Temple and Schur bounds for Mn₅ as a 5-site fragment of the triangular lattice

Sites 1, 5 are Mn⁴⁺ (s = 3/2); sites 2, 4 are Mn²⁺ (s = 5/2); site 3 is Mn³⁺ (s = 2). H = Σ J Sᵢ·Sⱼ over 5 bonds (model values, cm⁻¹):
J = 20 on 1–3
J = 10 on 4–5
J = 8 on 1–4, 2–5
J = 2 on 3–4
Bound E(S), the lowest energy of total spin S, and find the ground state's spin.

Bounds are rounded outwards (lower ones down, upper ones up), and the squared elements w and the terms of Schur's sum are rounded up. Errors and differences come from the printed numbers.

With S(…) summing spins, H is H₀ = 20 S₁·S₃ + 8 S(2,4)·S₅ plus V = 8 S₁·S₄ + 2 S₃·S₄ + 2 S₄·S₅. If S(1,3), S(2,4) and S(2,4,5) have spins a, b and c, H₀ has Kambe's levels ε = 10 a(a+1) − 4 b(b+1) + 4 c(c+1) − 112.5. Piece by piece,
  2 S₄·S(1,3,5) ≥ −2×(5/2)×(5 + 1) = −30
  6 S₁·S₄ ≥ −6×(3/2)×(5/2 + 1) = −31.5
Pairs in several pieces get their full J: 6 + 2 = 8 on 1–4. So V ≥ −30 − 31.5 = −61.5.

By Weyl, a sector's nth level is at least its nth ε − 61.5; ρ is this bound for n = 2. Its first Kambe state has ⟨H⟩ = η ≥ E, where each bond of V adds J × projection factors × the dot product of the groups it joins. V's squared elements w to other states follow from 6j symbols, and only nonzero ones are listed. Temple gives E ≥ η − Σw/(ρ − η) if η < ρ. The Schur complement gives E ≥ L if L < ρ and Σ w/(ε − 61.5 − L) ≤ η − L.

S = 4, 58 multiplets: (a, b, c) = (1/2, 5, 7/2) at ε = −162, (3/2, 5, 7/2) at −132, (1/2, 5, 9/2) at −126, (1/2, 4, 7/2) at −122, …
  η = −162 + 8×(−1)×(2/3)×(7/4) + 2×2×(2/3)×(7/4) + 2×(1/2)×(−9) = −527/3, between −175.667 and −175.666, and ρ = −193.5.
  To (3/2, 5, 7/2) at −132: w = (8 − 2)²×70/9 = 280
  To (1/2, 5, 9/2) at −126: w = (8 − 2×2)²×2/9 < 3.556
  To (1/2, 4, 7/2) at −122: w = (8 − 2×2 − 9×2)²×77/3888 < 3.882
  To (3/2, 4, 5/2) at −120: w = (8 − 2)²×55/32 = 61.875
  To (3/2, 5, 9/2) at −96: w = (8 − 2)²×11/36 = 11
  To (3/2, 4, 7/2) at −92: w = (8 − 2)²×55/486 < 4.075
  To (1/2, 4, 9/2) at −86: w = (8 − 2×2)²×1/972 < 0.01647
  To (3/2, 4, 9/2) at −56: w = (8 − 2)²×11/7776 < 0.05093
  Temple fails, as η ≥ ρ.
  Schur: L = −204.51 works, as 280/11.01 + 3.556/17.01 + 3.882/21.01 + 61.875/23.01 + 11/47.01 + 4.075/51.01 + 0.01647/57.01 + 0.05093/87.01 ≤ 25.432 + 0.21 + 0.185 + 2.69 + 0.234 + 0.08 + 0.001 + 0.001 = 28.833 ≤ 28.843.

S = 3, 62 multiplets: (a, b, c) = (1/2, 5, 7/2) at ε = −162, (1/2, 4, 5/2) at −150, (3/2, 5, 7/2) at −132, (1/2, 4, 7/2) at −122, …
  η = −162 + 8×(−1)×(2/3)×(−9/4) + 2×2×(2/3)×(−9/4) + 2×(1/2)×(−9) = −165, and ρ = −211.5.
  To (1/2, 4, 5/2) at −150: w = (8 − 2×2)²×55/84 < 10.48
  To (3/2, 5, 7/2) at −132: w = (8 − 2)²×6 = 216
  To (1/2, 4, 7/2) at −122: w = (8 − 2×2 + 7×2)²×11/336 < 10.61
  To (3/2, 4, 5/2) at −120: w = (8 − 2)²×275/672 < 14.74
  To (3/2, 5, 9/2) at −96: w = (8 − 2)²×3/4 = 27
  To (3/2, 4, 7/2) at −92: w = (8 − 2)²×11/126 < 3.143
  To (3/2, 4, 9/2) at −56: w = (8 − 2)²×1/288 = 0.125
  Temple fails, as η ≥ ρ.
  Schur: L = −211.82 works, as 10.48/0.32 + 216/18.32 + 10.61/28.32 + 14.74/30.32 + 27/54.32 + 3.143/58.32 + 0.125/94.32 ≤ 32.75 + 11.791 + 0.375 + 0.487 + 0.498 + 0.054 + 0.002 = 45.957 ≤ 46.82.

S = 2, 56 multiplets: (a, b, c) = (1/2, 4, 5/2) at ε = −150, (1/2, 3, 3/2) at −138, (3/2, 5, 7/2) at −132, (3/2, 4, 5/2) at −120, …
  η = −150 + 8×(−1)×(5/7)×(−7/4) + 2×2×(5/7)×(−7/4) + 2×(1/2)×(−15/2) = −152.5, and ρ = −199.5.
  To (1/2, 3, 3/2) at −138: w = (8 − 2×2)²×8/7 < 18.29
  To (3/2, 5, 7/2) at −132: w = (8 − 2)²×55/24 = 82.5
  To (3/2, 4, 5/2) at −120: w = (8 − 2)²×25/7 < 128.6
  To (1/2, 3, 5/2) at −118: w = (8 − 2×2 + 5×2)²×3/28 = 21
  To (3/2, 3, 3/2) at −108: w = (8 − 2)²×4/7 < 20.58
  To (3/2, 4, 7/2) at −92: w = (8 − 2)²×45/56 < 28.93
  To (3/2, 3, 5/2) at −88: w = (8 − 2)²×12/49 < 8.817
  To (3/2, 3, 7/2) at −60: w = (8 − 2)²×5/294 < 0.6123
  Temple fails, as η ≥ ρ.
  Schur: L = −200.21 works, as 18.29/0.71 + 82.5/6.71 + 128.6/18.71 + 21/20.71 + 20.58/30.71 + 28.93/46.71 + 8.817/50.71 + 0.6123/78.71 ≤ 25.761 + 12.296 + 6.874 + 1.015 + 0.671 + 0.62 + 0.174 + 0.008 = 47.419 ≤ 47.71.

S = 1, 39 multiplets: (a, b, c) = (1/2, 3, 3/2) at ε = −138, (1/2, 2, 1/2) at −126, (3/2, 4, 5/2) at −120, (1/2, 2, 3/2) at −114, …
  η = −138 + 8×(−1)×(4/5)×(−5/4) + 2×2×(4/5)×(−5/4) + 2×(1/2)×(−6) = −140, and ρ = −187.5.
  To (1/2, 2, 1/2) at −126: w = (8 − 2×2)²×27/20 = 21.6
  To (3/2, 4, 5/2) at −120: w = (8 − 2)²×30/7 < 154.3
  To (1/2, 2, 3/2) at −114: w = (8 − 2×2 + 3×2)²×27/80 = 33.75
  To (3/2, 3, 3/2) at −108: w = (8 − 2)²×8/5 = 57.6
  To (3/2, 2, 1/2) at −96: w = (8 − 2)²×27/80 = 12.15
  To (3/2, 3, 5/2) at −88: w = (8 − 2)²×9/10 = 32.4
  To (3/2, 2, 3/2) at −84: w = (8 − 2)²×27/50 = 19.44
  To (3/2, 2, 5/2) at −64: w = (8 − 2)²×243/2800 < 3.125
  Temple fails, as η ≥ ρ.
  Schur: L = −188.61 works, as 21.6/1.11 + 154.3/7.11 + 33.75/13.11 + 57.6/19.11 + 12.15/31.11 + 32.4/39.11 + 19.44/43.11 + 3.125/63.11 ≤ 19.46 + 21.702 + 2.575 + 3.015 + 0.391 + 0.829 + 0.451 + 0.05 = 48.473 ≤ 48.61.

Diagonalization certifies −184.307 ≤ E(4) ≤ −184.306. Errors from that upper end, relative to η − E ≈ −175.666 + 184.306 = 8.64, with Schur and Ritz keeping the lowest Kambe states exactly:
  Weyl: ≥ −223.5 (454%)
  1 state: ≥ −204.51 (234%), ≤ −175.666 (100%)
  2 states: ≥ −191.78 (87%), ≤ −182.35 (23%)
  3 states: ≥ −191.75 (86%), ≤ −182.36 (23%)
  5 states: ≥ −184.95 (7.5%), ≤ −183.72 (6.8%)
  9 states: ≥ −184.78 (5.5%), ≤ −183.81 (5.7%)
  16 states: ≥ −184.318 (0.14%), ≤ −184.278 (0.32%)
Second-order perturbation theory, −175.666 − 280/30 − 3.556/36 − 3.882/40 − 61.875/42 − 11/66 − 4.075/70 − 0.01647/76 − 0.05093/106 ≈ −186.89, is too low by 30% of η − E.

For other spins Weyl gives E(5) ≥ −193.5 from (3/2, 5, 7/2), E(0) ≥ −187.5 from (1/2, 2, 1/2), E(6) ≥ −157.5 from (3/2, 5, 9/2), and no less for the rest. Schur improves that to E(5) ≥ −187.92 and E(0) ≥ −176.34. That leaves S = 1, 2, 3, 4 and 5 open. With every sector diagonalized, E(4) ≤ −184.306 and any other spin has E ≥ −177.4, so 4 is lowest, by at least 6.906 cm⁻¹.